Bazley's bounds for two particles in a one-dimensional trap, with inverse-quartic repulsion

Two particles in ℝ have H = ½(p₁² + p₂² + r₁² + r₂²) + V in oscillator units, with V = 5/r⁴ at distance r. E is the lowest level with odd relative parity (as for polarized fermions) and an unexcited centre of mass.

Bounds are rounded outwards (lower ones down, upper ones up). Gaps come from the printed numbers.

Write the state as f(r) times the free r exp(−r²/4). On f, H = 2 + K + V, and means ⟨…⟩ have the weight r² exp(−r²/2). Here Krᵏ = k rᵏ − k(k + 1) rᵏ⁻², so Kr² = −6 + 2r². ⟨Krᵏ⟩ = 0 gives ⟨r²⟩ = 3, ⟨r⁴⟩ = 15, ⟨r⁶⟩ = 105 and ⟨r⁸⟩ = 945.

K has eigenfunctions f₀ = 1 and f₁ = 1 − (1/3)r², at 0 and 2, and ⟨f₁²⟩ = ⟨1 − (2/3)r² + (1/9)r⁴⟩ = 1 − 2 + 5/3 = 2/3. If P projects on the first n, Schwarz's inequality gives Bazley's V ≥ P(PV⁻¹P)⁻¹P. K plus this smaller operator is an n × n matrix with all other levels untouched, so its levels are lower bounds. V⁻¹ = r⁴/5 needs
⟨f₀|r⁴|f₀⟩ = ⟨r⁴⟩ = 15
⟨f₀|r⁴|f₁⟩ = ⟨r⁴ − (1/3)r⁶⟩ = 15 − 35 = −20
⟨f₁|r⁴|f₁⟩ = ⟨r⁴ − (2/3)r⁶ + (1/9)r⁸⟩ = 15 − 70 + 105 = 50.
Normalized, V⁻¹ ≈ [[3.000, −4.899], [−4.899, 15.00]], which is inverted before rounding.
n = 1 gives the level 5/15 ≈ 0.333 < 2, so E − 2 ≥ 0.333.
For n = 2, inverting and adding K gives [[0.7143, 0.2333], [0.2333, 2.1429]], with lowest eigenvalue 1.4286 − √(0.7143² + 0.2333²) ≈ 0.677 < 4, so E − 2 ≥ 0.677.

Against the weight's r², ⟨r⁻⁴⟩ diverges, so first-order theory gives no upper bound. Here are the bounds on E − 2, with gaps relative to V's shift of this level, about 1.07.
n | lower | below the final upper bound
1 | 0.333 | 69%
2 | 0.677 | 37%
4 | 0.991 | 7.3%
8 | 1.0636 | 0.51%
16 | 1.0665 | 0.24%
32 | 1.06817 | 0.087%
The last step divides the gap by 0.24/0.087 ≈ 2.8. Inner projections and Rayleigh–Ritz on 24 powers of r, odd ones included and the trial ones starting at r (0.24 s), give 1.0691014 ≤ E − 2 ≤ 1.0691025. Altogether 3.0691014 ≤ E ≤ 3.0691025.